Stretching zero-point energy of HCNH⁺

Consider the 3 bonds of HCNH⁺, leaving out all other motion: 1 is C–N (1.130 Å, a = 2.08 Å⁻¹); 2 is C–H (1.081 Å, a = 1.9 Å⁻¹); 3 is N–H (1.015 Å, a = 2.13 Å⁻¹). With Δrᵢ a bond's extension and aᵢ its Morse parameter, let xᵢ = aᵢΔrᵢ ∈ ℝ, pᵢ = −i∂/∂xᵢ and yᵢ = 1 − exp(−xᵢ). Wilson's kinetic matrix and B3LYP/def2-TZVPP force constants, rounded and without couplings under 0.4%, give symmetric matrices g and f. In cm⁻¹, H = p·gp + y·fy, with

p·gp = 11.3p₁² + 65.5p₂² + 81.3p₃² − 11(p₁p₂ + p₁p₃),
y·fy = 132000y₁² + 40300y₂² + 39100y₃² − 2700y₁y₂ − 2200y₁y₃ + 350y₂y₃.

Bound its lowest eigenvalue E. All claims are about this model, not about experiment.

Bounds, including any figure marked "at least", are rounded outwards (lower ones down, upper ones up); within lower bounds, ε and d·η/2 are rounded up, and the bonds' energies down, while the full N is shrunk slightly. The percentages below come from the printed numbers.

Uncoupled, each bond would be a Morse oscillator with energy √(gᵢᵢfᵢᵢ) − gᵢᵢ/4, in all 1218.486 + 1608.325 + 1762.602 = 4589.413. Since |2gᵢⱼpᵢpⱼ| ≤ ε(gᵢᵢpᵢ² + gⱼⱼpⱼ²) for ε = |gᵢⱼ|/√(gᵢᵢgⱼⱼ), and likewise for f, paying for the cross terms leaves the shares (0.615, 0.797, 0.818) of the gᵢᵢ and (0.965, 0.976, 0.979) of the fᵢᵢ. So E ≥ 939.12 + 1419.88 + 1578.89 = 3937.89, and with one quantum in bond 1 the next level is at least 5805.72.

Completing a square with any vector field F(x) gives p·gp ≥ div F − F·g⁻¹F. Take F = N(y − η) for a matrix N with diagonal d, so that div F = Σdᵢ(1 − yᵢ), and put η = f⁻¹d/2. What remains is a quadratic form, and

E ≥ tr N − d·η/2 whenever f − Nᵀg⁻¹N ⪰ 0.

For N = diag(911.1, 1455.7, 1625) that matrix has the pivots 52700, 3790, 4.27, and E ≥ 3991.8 − 31.82. The choice N = √(gf) makes the matrix vanish. Its trace is half the sum of the harmonic frequencies 2253.8, 3317.7, 3641.6, which before their rounding is at least 4606.558. It has d = (1208.28, 1619.52, 1778.76) and η = (0.00497, 0.0202, 0.0228), whose unrounded values give d·η/2 ≤ 39.605. A rounded version that passes the test exactly is N = [1208.27, −84.13, −76.51; −288.13, 1619.51, −1.33; −273.02, −0.39, 1778.75], which gives 4566.92.

From above, take the product of exp(−bᵢ(1 − mᵢ)xᵢ + bᵢyᵢ), with b = (108.1, 24.8, 21.93) and means ⟨y⟩ = m = (0.00502, 0.0202, 0.0229). Its energy is 2274.53 (kinetic) + 2274.63 (variances) + 39.91 (m·fm). Ritz's method multiplies it by polynomials in y. Each distance below is to the best opposite bound, 4567.0500 or 4567.0517, relative to the anharmonic correction 39.605.

method | bound | distance | time
N diagonal | ≥ 3959.98 | 1530% | 10 ms
N on bonds that meet (7 entries) | ≥ 4566.76 | 0.74% | 20 ms
N full (9 entries) | ≥ 4566.953 | 0.25% | 2 ms
degree 0 (1 function) | ≤ 4589.1 | 56% | 20 ms
degree 2 (10 functions) | ≤ 4567.47 | 1.1% | 20 ms
degree 4 (35 functions) | ≤ 4567.0591 | 0.023% | 20 ms
degree 6 (84 functions) | ≤ 4567.0517 | 0.0043% | 20 ms

Temple's inequality, with the variance 1.898 at degree 6 and the next level's bound 5805.72, gives E ≥ 4567.0500. That beats the full N. So 4567.0500 ≤ E ≤ 4567.0517 for HCNH⁺, and the uncoupled value is too high by at least 22.

Forcing some entries of N to zero, and maximizing its trace again, shows what the 3 kinds of pair with the largest |NᵢⱼNⱼᵢ| are worth; the loss is the fall in the lower bound. Couplings are relative to the geometric mean of the diagonal, and the correlation of the y's is the Ritz state's.

pairs | bonds | in g | in f | correlation | loss
(1,2) | C–N, C–H | −0.202 | −0.019 | −0.092 | 310
(1,3) | C–N, N–H | −0.181 | −0.015 | −0.083 | 290
(2,3) | C–H, N–H | 0 | 0.004 | −0.006 | <0.3

For other masses, recalculate the full N, and the Ritz value at degree 6 with b and m adapted to the new g. A deuteron on bond 2 makes g₂₂ = 35.33 and 4134.38 ≤ E ≤ 4134.51. A deuteron on bond 3 makes g₃₃ = 43.39 and 4088.49 ≤ E ≤ 4088.62. In this model deuterium therefore prefers bond 3 (N–H), by at least 45 cm⁻¹.

Gaps and ratios use the printed bounds unless stated. Intermediate decimals and uncertified values are each rounded from full precision. The final lower bound is from Temple's inequality. The rounded N that is printed proves less.